Combining N-representability conditions on a budget: 10 electrons in 8 orbitals of CoH(CN)⁻ with its Co–C bond stretched to 2.15 Å

CoH(CN)⁻, linear at the metal, with its Co–C bond stretched from 1.87 to 2.15 Å. It lies along z. Bond lengths in Å: Co–H 1.55; C–N 1.17. We keep 10 electrons in 8 localized ROHF/def2-SVP orbitals of the triplet, and freeze the other 32. Filled in the mean field: 1 = σ(Co–H), 2 = πx(C–N), 3 = dyz(Co), 4 = dxz(Co). Half filled: 5 = sd(Co), 6 = dx²−y²(Co). Empty: 7 = σ*(Co–H), 8 = πx*(C–N).

H = Σ h_pq E_pq + ½ Σ (pq|rs)(E_pq E_rs − δ_qr E_ps), where E_pq = a_p†a_q + b_p†b_q, and a and b annihilate up and down electrons. Our bounds are for this finite model, defined by these rounded integrals, with h_pq = h_qp, (pq|rs) = (qp|rs) = (rs|pq) and all others zero. Repulsion integrals under 2 were replaced by their mean field. All energies are in millihartree.
h11 = −2956, h22 = −2133, h33 = −5366, h44 = −5367, h55 = −4925, h66 = −5329, h77 = −2992, h88 = −1898, h15 = 360, h17 = −143, h24 = −18, h28 = −218, h48 = −271, h57 = 1057
(11|11) = 502, (11|22) = 124, (11|33) = 342, (11|44) = 342, (11|55) = 329, (11|66) = 330, (11|77) = 335, (11|88) = 135, (22|22) = 520, (22|33) = 189, (22|44) = 189, (22|55) = 183, (22|66) = 184, (22|77) = 197, (22|88) = 513, (33|33) = 901, (33|44) = 833, (33|55) = 764, (33|66) = 847, (33|77) = 438, (33|88) = 216, (44|44) = 901, (44|55) = 764, (44|66) = 847, (44|77) = 438, (44|88) = 218, (55|55) = 724, (55|66) = 753, (55|77) = 416, (55|88) = 208, (66|66) = 933, (66|77) = 435, (66|88) = 210, (77|77) = 339, (77|88) = 225, (88|88) = 548
(13|13) = 6, (14|14) = 6, (15|15) = 13, (16|16) = 2, (17|17) = 65, (27|27) = 2, (28|28) = 145, (34|34) = 34, (35|35) = 20, (36|36) = 35, (37|37) = 8, (45|45) = 20, (46|46) = 35, (47|47) = 8, (48|48) = 7, (56|56) = 36, (57|57) = 82, (67|67) = 12, (78|78) = 6
(11|15) = −41, (11|17) = −103, (11|24) = 2, (11|28) = 17, (11|48) = 18, (11|57) = −23, (22|15) = −2, (22|17) = 14, (22|24) = 3, (22|28) = −50, (22|48) = −20, (22|57) = −8, (33|15) = −56, (33|17) = 40, (33|24) = 6, (33|28) = 39, (33|48) = 54, (33|56) = −17, (33|57) = −204, (33|67) = 6, (44|15) = −56, (44|17) = 40, (44|24) = 7, (44|28) = 40, (44|48) = 60, (44|56) = 17, (44|57) = −204, (44|67) = −6, (55|15) = −51, (55|17) = 36, (55|24) = 5, (55|28) = 37, (55|48) = 48, (55|57) = −186, (66|15) = −48, (66|17) = 44, (66|24) = 6, (66|28) = 38, (66|48) = 56, (66|57) = −195, (77|15) = −29, (77|17) = −25, (77|28) = 43, (77|48) = 18, (77|57) = −65, (88|15) = −3, (88|17) = 16, (88|28) = −11, (88|48) = −21, (88|57) = −13
(13|35) = −3, (13|36) = −4, (13|37) = 4, (14|45) = −3, (14|46) = 4, (14|47) = 4, (15|17) = 11, (15|48) = −5, (15|57) = 21, (16|67) = 3, (17|28) = 4, (17|48) = 2, (17|57) = −17, (24|28) = −9, (24|57) = −3, (27|78) = 4, (28|48) = 2, (28|57) = −5, (34|38) = 3, (35|36) = 7, (35|37) = −8, (36|37) = −5, (45|46) = −7, (45|47) = −8, (45|58) = 2, (46|47) = 5, (46|68) = 3, (48|57) = −18, (56|67) = −12

What is the best lower bound on the energy E of the lowest triplet that we can find, if the conditions that we add to P, Q and G may cost 8000 in all? The variational 2-RDM (two-electron reduced density matrix) lower bound, or bootstrap, is a semidefinite program. Its unknowns are the one- and two-body moments (expectation values), and it minimizes ⟨H⟩ under conditions that the true state meets. The moments that it finds, the minimizer, need not be those of any state. They can be taken real, and averaged over spin rotations and the changes of orbitals' signs that leave H unchanged. For an open shell, averaging over rotations makes the program smaller but the bound weaker. We start with the sum rules ⟨N⟩ = 10, ⟨E_pq N⟩ = 10⟨E_pq⟩ and ⟨S²⟩ = 2, and with ⟨O†O⟩ ≥ 0 for every O that removes two electrons (the P condition), adds two (Q) or moves one (G).

For orbital 1, say, n1 = E11, m1 = 2 − n1, q1 = n1 − 1, S1 is its spin, and z1, s1 and d1 project on zero, single and double occupation. A configuration lists the number of electrons in each orbital. The upper bound comes from a trial state, here the lowest triplet eigenvector, at −22047.929. Its main configurations, with their weights rounded down, are 22122100 86.0%, 22121200 9.5%, 20122102 2.3%, 22120120 0.64%, 02122120 0.34%, 22121110 0.30%. Numbers are computed in floating point unless they are called proved. Proved bounds are rounded outwards. Unproved energies and gains can be off by 1 in their last digit, as we round them so that they add up. Working uses the printed numbers, an expectation value given without working uses the unrounded moments, and a 0 may be a small number rounded.

P, Q and G give −22060.597, which leaves a gap of 12.668. We show a few of the moments, rounded, in units of 10⁻³. We mostly pick ones that differ a lot from the trial state's, or that a test below depends on.
moment | meaning | trial state | minimizer
d7 | σ*(Co–H) doubly occupied | 11 | 26
q3 | excess electrons in dyz(Co) | 0 | 421
s3 | dyz(Co) singly occupied | 1000 | 577
m1n7 | holes in σ(Co–H) times electrons in σ*(Co–H) | 18 | 49
m5n7 | holes in sd(Co) times electrons in σ*(Co–H) | 33 | 99
S6·S7 | spin correlation of dx²−y²(Co) and σ*(Co–H) | −1 | −9
E75² | a pair from sd(Co) to σ*(Co–H) | −153 | −248
Against the trial state, the minimizer changes the terms of H that move no electrons by +15.86. Among the others, it saves most on moving a pair from sd(Co) to σ*(Co–H) (−7.73), then an electron from sd(Co) to σ*(Co–H) (−6.23), then two electrons from dxz(Co) and sd(Co) to σ*(Co–H) and πx*(C–N) (−5.19).

Erdahl's T1 condition is ⟨O†O + OO†⟩ ≥ 0 for any sum O of products of three annihilators. The three-body terms cancel. T2 is like T1, but for products of a creator followed by two annihilators. The negative eigenvalues of the whole T1 matrix, over spin orbitals, add up to −287 in those units, with most weight on products of the orbitals 157 (18%), 278 (18%), 268 (9%) and 457 (8%). Those of T2 add up to −1293, led by 7†57 (5%), 6†17 (5%), 5†28 (4%) and 4†28 (3%).

To find the numbered tests, we scan thousands of simple inequalities at the minimizer, and pick a few that it breaks, favouring short ones with a large estimated gain.

(1) An odd number of electrons in σ(Co–H), sd(Co) and σ*(Co–H) leaves a net spin. With Y = m1 + m5 − n7 − 1 and T = S1 + S5 + S7, Y + 2Tz is odd, so its square is at least 1, and averaging over rotations gives 3Y² + 4T² ≥ 3.
⟨Y²⟩ = ⟨1 − m1 − m5 + 3 n7 + 2 z1 + 2 z5 + 2 d7 + 2 m1m5 − 2 m1n7 − 2 m5n7⟩ = 1000 − 26 − 138 + 3(57) + 2(8) + 2(17) + 2(26) + 2(13) − 2(49) − 2(99) = 839
⟨T²⟩ = ⟨¾ s1 + ¾ s5 + ¾ s7 + 2 S1·S5 + 2 S1·S7 + 2 S5·S7⟩ = ¾(10) + ¾(104) + ¾(5) + 2(1) + 2(−1) + 2(−8) ≈ 73
⟨3Y² + 4T² − 3⟩ = 3(839) + 4(73) − 3000 = −191, which is impossible. The trial state gives 27.3.

(2) X = m1 + m5 − n7, or 4 less the electrons in σ(Co–H), sd(Co) and σ*(Co–H), takes integer values, so X² ≥ X.
⟨X⟩ = ⟨m1 + m5 − n7⟩ = 26 + 138 − 57 = 107
⟨X²⟩ = ⟨m1 + m5 + n7 + 2 z1 + 2 z5 + 2 d7 + 2 m1m5 − 2 m1n7 − 2 m5n7⟩ = 26 + 138 + 57 + 2(8) + 2(17) + 2(26) + 2(13) − 2(49) − 2(99) = 53
⟨½X(X − 1)⟩ = ½(53) − ½(107) = −27, which is impossible. The trial state gives 0.1.

(3) The spin of dx²−y²(Co) can couple to σ*(Co–H) only while that holds one electron, and S6·S7 is −¾ in a singlet and ¼ in a triplet. So S6·S7 ≥ −¾ s7.
⟨¾ s7 + S6·S7⟩ = ¾(5) + (−9) = −5.25, which is impossible. The trial state gives 3.1.

(4) W = 3 S6·S7 + 2 S5·S7 vanishes unless σ*(Co–H) has an unpaired electron. If only orbital 6 has one too, W ≥ −9/4, and if only 5 has, W ≥ −3/2. If both have, W is 5/4 in the quartet and −5/4 ± ½√7 in the doublets. So, rounding down, W ≥ −(21/8) s7.
⟨(21/8) s7 + 3 S6·S7 + 2 S5·S7⟩ = (21/8)(5) + 3(−9) + 2(−8) ≈ −29.9, which is impossible. The trial state gives 11.5.

Braces limit O to some orbitals. Three sets in braces give the orbitals for each of O's three factors. Doublet or quartet limits O to that spin. We can ask that a few orbitals have a positive reduced density matrix, with only the electron numbers and spins that the other orbitals can complete. Its higher moments are new unknowns, shared with any other condition on those orbitals.
A condition's cost is its number of Lagrange multipliers: one for an equation or inequality, and r(r + 1)/2 for each spin block with r rows, which makes 6304 for P, Q and G. Its least eigenvalue is that of its matrix at the current minimizer, in the moments' units, with a row for each distinct product of operators. Its gain is the rise in the bound when we add it and solve again. A density matrix has a row for each allowed state. Higher moments are chosen to make the least eigenvalue as large as possible, even where kept conditions share them.
These are the candidates, each tried on its own. Some come from the tests. The others are of types drawn at random, with any orbitals picked from many choices for a large estimated gain, at this minimizer or at the one with another candidate added.
condition | cost | least eigenvalue | gain
(a) (1) alone | 1 | – | 1.200
(b) (2) alone | 1 | – | 0.605
(c) quartet T2 on {2,4,5,6,8} | 1275 | −4.3 | 0.189
(d) T1 on {2,4,5}{1,2,5,7}{1,5,7,8} | 1621 | −10 | 3.888
(e) density matrices of {1,5,6,7} and {3,5,6,7} | 1758 | −0.35 | 5.649
(f) quartet T2 on {2,4,8}†{1,4,5,6,7,8}{2,4,5,6,7,8} | 2016 | −5.3 | 0.661
(g) T2 on {1,5,6,7} | 2380 | −12 | 1.529
(h) T2 on {4,6,7}†{1,5,7}{1,4,5,6,7} | 2394 | −11 | 1.414

Do the gains add? We try some pairs.
conditions | cost | sum of their gains | gain together
(b) and (c) | 1276 | 0.794 | 0.769
(b) and (d) | 1622 | 4.493 | 3.888
(b) and (e) | 1759 | 6.254 | 5.649
(b) and (g) | 2381 | 2.134 | 2.489
(c) and (g) | 3655 | 1.718 | 1.786
(c) and (h) | 3669 | 1.603 | 1.635
(d) and (e) | 3379 | 9.537 | 7.794
(d) and (g) | 4001 | 5.417 | 4.997
(d) and (h) | 4015 | 5.302 | 4.592
(e) and (f) | 3774 | 6.310 | 6.063
(e) and (h) | 4152 | 7.063 | 5.734
(f) and (g) | 4396 | 2.190 | 1.978
Of these pairs, (d) and (e) overlap most, by 1.743. (b) and (g) help each other most, by 0.355.

These are all the combinations that fit the budget and leave no room for another candidate.
conditions | cost | sum of their gains | gain together
(a), (b), (c), (d), (e) and (f) | 6672 | 12.192 | 7.893
(a), (b), (c), (d), (e) and (g) | 7036 | 13.060 | 7.827
(a), (b), (c), (d), (e) and (h) | 7050 | 12.945 | 7.943
(a), (b), (c), (d), (f) and (g) | 7294 | 8.072 | 5.208
(a), (b), (c), (d), (f) and (h) | 7308 | 7.957 | 4.754
(a), (b), (c), (d), (g) and (h) | 7672 | 8.825 | 5.202
(a), (b), (c), (e), (f) and (g) | 7431 | 9.833 | 6.123
(a), (b), (c), (e), (f) and (h) | 7445 | 9.718 | 6.244
(a), (b), (c), (e), (g) and (h) | 7809 | 10.586 | 6.007
(a), (b), (d), (e), (f) and (g) | 7777 | 13.532 | 7.875
(a), (b), (d), (e), (f) and (h) | 7791 | 13.417 | 7.980
(a), (b), (f), (g) and (h) | 6792 | 5.409 | 3.078
We keep (a), (b), (d), (e), (f) and (h). Adding up the separate gains would have chosen (a), (b), (d), (e), (f) and (g), and lost 0.105.

The gap is now 4.688. What is still wrong with the minimizer? The unit is now 10⁻⁴.
moment | meaning | trial state | minimizer
q3 | excess electrons in dyz(Co) | 0 | 5587
s3 | dyz(Co) singly occupied | 10000 | 4407
q6n8 | excess electrons in dx²−y²(Co) times electrons in πx*(C–N) | 54 | 318
S2·S6 | spin correlation of πx(C–N) and dx²−y²(Co) | 0 | 101
E75² | a pair from sd(Co) to σ*(Co–H) | −1533 | −1796
Against the trial state, the minimizer changes the terms of H that move no electrons by +7.63. Among the others, it saves most on moving a pair from sd(Co) to σ*(Co–H) (−2.16), then an electron from sd(Co) to σ*(Co–H) (−2.02), then an electron from dxz(Co) to πx*(C–N) (−1.92).

The negative eigenvalues of T1 add up to −598, led by 268 (28%), 448 (26%), 248 (12%) and 178 (10%). Those of T2 add up to −3575, led by 6†28 (8%), 8†48 (6%), 2†26 (6%) and 4†28 (5%).

(5) X = m2 + q6 − n8 takes integer values, so X² ≥ X.
⟨X⟩ = ⟨m2 + q6 − n8⟩ = 647 + 1066 − 605 = 1108
⟨X²⟩ = ⟨1 + m2 + n8 + 2 z2 − s6 + 2 d8 + 2 m2q6 − 2 m2n8 − 2 q6n8⟩ = 10000 + 647 + 605 + 2(283) − 8933 + 2(281) + 2(216) − 2(1161) − 2(318) = 921
⟨½X(X − 1)⟩ = ½(921) − ½(1108) = −93.5, which is impossible. The trial state gives 9.

(6) The spin of dx²−y²(Co) can couple to πx(C–N) only while that holds one electron. So S2·S6 ≤ ¼ s2.
⟨¼ s2 − S2·S6⟩ = ¼(81) − 101 ≈ −81, which is impossible. The trial state gives 1.5.

T2′ extends T2 by letting each of its two squares add its own single annihilators, on any of the same orbitals, to O.
Leaving out each addition in turn would lose 0.000, 0.000, 1.787, 3.229, 0.067 and 0.105. So (1), for one, could now be dropped. For comparison, P, Q and G would leave 6.595 with all of T1 at a cost of 15792, or 1.040 with all of T2′ at a cost of 164856.

For the member of the multiplet with Sz = S, which S₊ annihilates, instead of the average over rotations, P, Q and G alone would cost 18200 and leave an energy gap of 5.253.

For the conditions that we kept, the Lagrange multipliers write H as a constant plus terms with nonnegative expectation values (a sum-of-squares certificate, too long to print). Rounding them and the trial state, checking in exact arithmetic and rounding the result outwards proves −22052.617 ≤ E ≤ −22047.929.
Evaluating the certificate in the trial state shows where the remaining gap is, rounded so as to add up: 0.169 in P, 0.545 in Q, 2.981 in G, 0.515 in T1 on {2,4,5}{1,2,5,7}{1,5,7,8}, 0.249 in the density matrices of {1,5,6,7} and {3,5,6,7}, 0.146 in quartet T2 on {2,4,8}†{1,4,5,6,7,8}{2,4,5,6,7,8} and 0.083 in T2 on {4,6,7}†{1,5,7}{1,4,5,6,7}. The other conditions have under 0.001 each.